Pairing of 11 active neutrons in the orbits above ⁵⁶Ni: quasi-spin bounds

Above a frozen core, the model keeps five levels (p3/2, f5/2, p1/2, g9/2, d5/2) at ε = 0, 0.8, 1.1, 3.5, 6 MeV, with room for 2, 3, 1, 5, 3 time-reversed pairs. Of the 11 neutrons, one in g9/2 stays unpaired (seniority 1), and its fixed energy 3.5 is left out. With p_j pairs in level j, and S₊ = Σ S_j₊ creating a pair in any state,
H = 1.6 p₂ + 2.2 p₃ + 7 p₄ + 12 p₅ − G S₊S₋, G = 0.8 MeV.
Bound the lowest energy E in this sector.

Bounds are rounded outwards (lower ones down, upper ones up), and the terms that go into them to the safe side. Gaps come from the printed numbers, unless stated otherwise.

Blocking leaves Ω = 2, 3, 1, 4, 3 places for 5 pairs. The levels are quasi-spins 1, 3/2, 1/2, 2, 3/2, with S_j₊S_j₋ = p_j(Ω_j − p_j + 1). The Fermi sea p = (2, 3, 0, 0, 0) gives E ≤ 4.8 − 0.8·(2·1 + 3·1) = 0.8. The total quasi-spin is ≤ 13/2, so its Casimir gives S₊S₋ ≤ 5·9 = 45 and E ≥ 4.8 − 0.8·45 = −31.2. The state φ that attains 45 fills each level to 5/13, and has energy (5/13)·71 − 36 ≤ −8.69.

Schur complement. The state φ draws 5 of 13 places without replacement, so its energy variance is (5·8/12)·[640.52/13 − (71/13)²] ≤ 64.808. Orthogonal to φ the quasi-spin is ≤ 11/2, so S₊S₋ ≤ 4·8 and H ≥ 4.8 − 0.8·32 = −20.8. With φ's energy rounded down, the lower root of (−8.693 − E)(−20.8 − E) = 64.808 gives E ≥ −24.82.

Pair vibrations (RPA). Close the lowest three levels, with six pairs and energy 7. Let b = S_j₋/√Ω_j above and S_j₊/√Ω_j below. Then b†b is at most the number of excitations and [b, b†] ≤ 1, so Bogoliubov's sum of squares for true bosons, if stable, still bounds H from below. Give the bosons the coupling 0.24, and bound the other 0.56 of G by the Casimir. The modes solve
2/z + 3/(z − 1.6) + 1/(z − 2.2) + 4/(7 − z) + 3/(12 − z) = 1/0.24.
At z = 3.753 the left side is at most 0.5330 + 1.3935 + 0.6440 + 1.2320 + 0.3638 < 1/0.24, so this chemical potential is stable, and the roots below that are ≤ 0.323, 2.01 and 3.753. Their shifts from the closed levels give the zero-point energy, and the missing pair counts at the chemical potential, so E ≥ 7 − 3.753 − (0.323 − 0) − (2.01 − 1.6) − (3.753 − 2.2) − 0.56·45 ≥ −24.24.

Two-level pieces. Write H as a sum of four pieces, each with one step of the spectrum and a share of G, so that E is at least the sum of their minima. With q pairs above level k, a piece is tridiagonal in q, for two quasi-spins that Perron–Frobenius makes maximal.
k | piece | quasi-spins | q | lowest ≥
1 | 1.6 q − 0.088 S₊S₋ | 1, 11/2 | 3 to 5 | 1.880
2 | 0.6 q − 0.056 S₊S₋ | 5/2, 4 | 0 to 5 | −1.081
3 | 4.8 q − 0.44 S₊S₋ | 3, 7/2 | 0 to 5 | −10.245
4 | 5 q − 0.216 S₊S₋ | 5, 3/2 | 0 to 3 | −7.299
Piece 1 has diagonal (2.248, 3.408, 4.92) and off-diagonal −0.088·(8, √70). Shifted by −1.880, its pivots are 0.368, 0.181, 0.049 > 0.
Piece 2 has diagonal (−0.28, −0.296, −0.088, 0.344, 1, 1.88) and off-diagonal −0.056·(√40, √112, √162, √160, 10). Shifted by 1.081, its pivots are 0.801, 0.628, 0.434, 0.255, 0.110, 0.12 > 0.
Piece 4 has diagonal (−6.48, −1.696, 3.952, 10.464) and off-diagonal −0.216·(√90, √112, √72). Shifted by 7.299, its pivots are 0.819, 0.476, 0.272, 5.4 > 0.
Summing all four, E ≥ −16.75.

Barta. No off-diagonal element of H is positive, so E is at least the least local energy Hψ/ψ of any ψ > 0. With the amplitude Π x_j^p_j on each placement of the 5 pairs, Hψ/ψ = Σ 2ε_j p_j − G[5 + (Σ p_j/x_j)(Σ (Ω_j − p_j) x_j)]. For x = 1, 0.813, 0.75, 0.485, 0.352, the five lowest of the 66 fillings p and the highest are
(0, 0, 0, 2, 3): 50 − 0.8·(5 + 12.647·6.159) ≥ −16.32
(0, 0, 0, 4, 1): 40 − 0.8·(5 + 11.089·5.893) ≥ −16.28
(1, 3, 1, 0, 0): 7 − 0.8·(5 + 6.024·3.996) ≥ −16.26
(2, 2, 1, 0, 0): 5.4 − 0.8·(5 + 5.794·3.809) ≥ −16.26
(2, 3, 0, 0, 0): 4.8 − 0.8·(5 + 5.691·3.746) ≥ −16.26
(2, 0, 0, 0, 3): 36 − 0.8·(5 + 10.523·5.129) ≥ −11.18
So E ≥ −16.32.

The projected BCS state (S₁₊ + 0.85 S₂₊ + 0.79 S₃₊ + 0.48 S₄₊ + 0.32 S₅₊)⁵|blocked⟩/5! has a squared norm of about 17.2, the t⁵ coefficient of (1 + t)² (1 + 0.7225 t)³ (1 + 0.6241 t) (1 + 0.2304 t)⁴ (1 + 0.1024 t)³. It has ⟨p⟩ ≈ 1.30, 1.69, 0.524, 1.08, 0.405 and, from unrounded values, Σ 2ε_j⟨p_j⟩ ≤ 16.2651 and ⟨S₊S₋⟩ ≥ 38.4612, so E ≤ 16.2651 − 0.8·38.4612 ≤ −14.503. Barta's least and greatest local energies Hψ/ψ for a converged ψ > 0 (66 components, 10 ms) give −14.517 ≤ E ≤ −14.516, with ⟨p⟩ ≈ 1.30, 1.69, 0.528, 1.08, 0.402. That upper bound is a gain of 15.316 MeV on the sea, of which this projected state misses 0.085%.

The column G = 0.8 gives the gap from each lower bound above to −14.516, as a share of that gain. The other two use their own gains, and retuned, unrounded bounds.
method | G = 0.2 | G = 0.8 | G = 3.2 | time
Casimir | 853% | 109% | 20% | <1 ms
Schur | 882% | 67% | 1.3% | <1 ms
bosons | 88% | 63% | 13% | 0.1 s
two-level pieces | 90% | 15% | 0.69% | 50 ms
Barta | 91% | 12% | 0.57% | 20 ms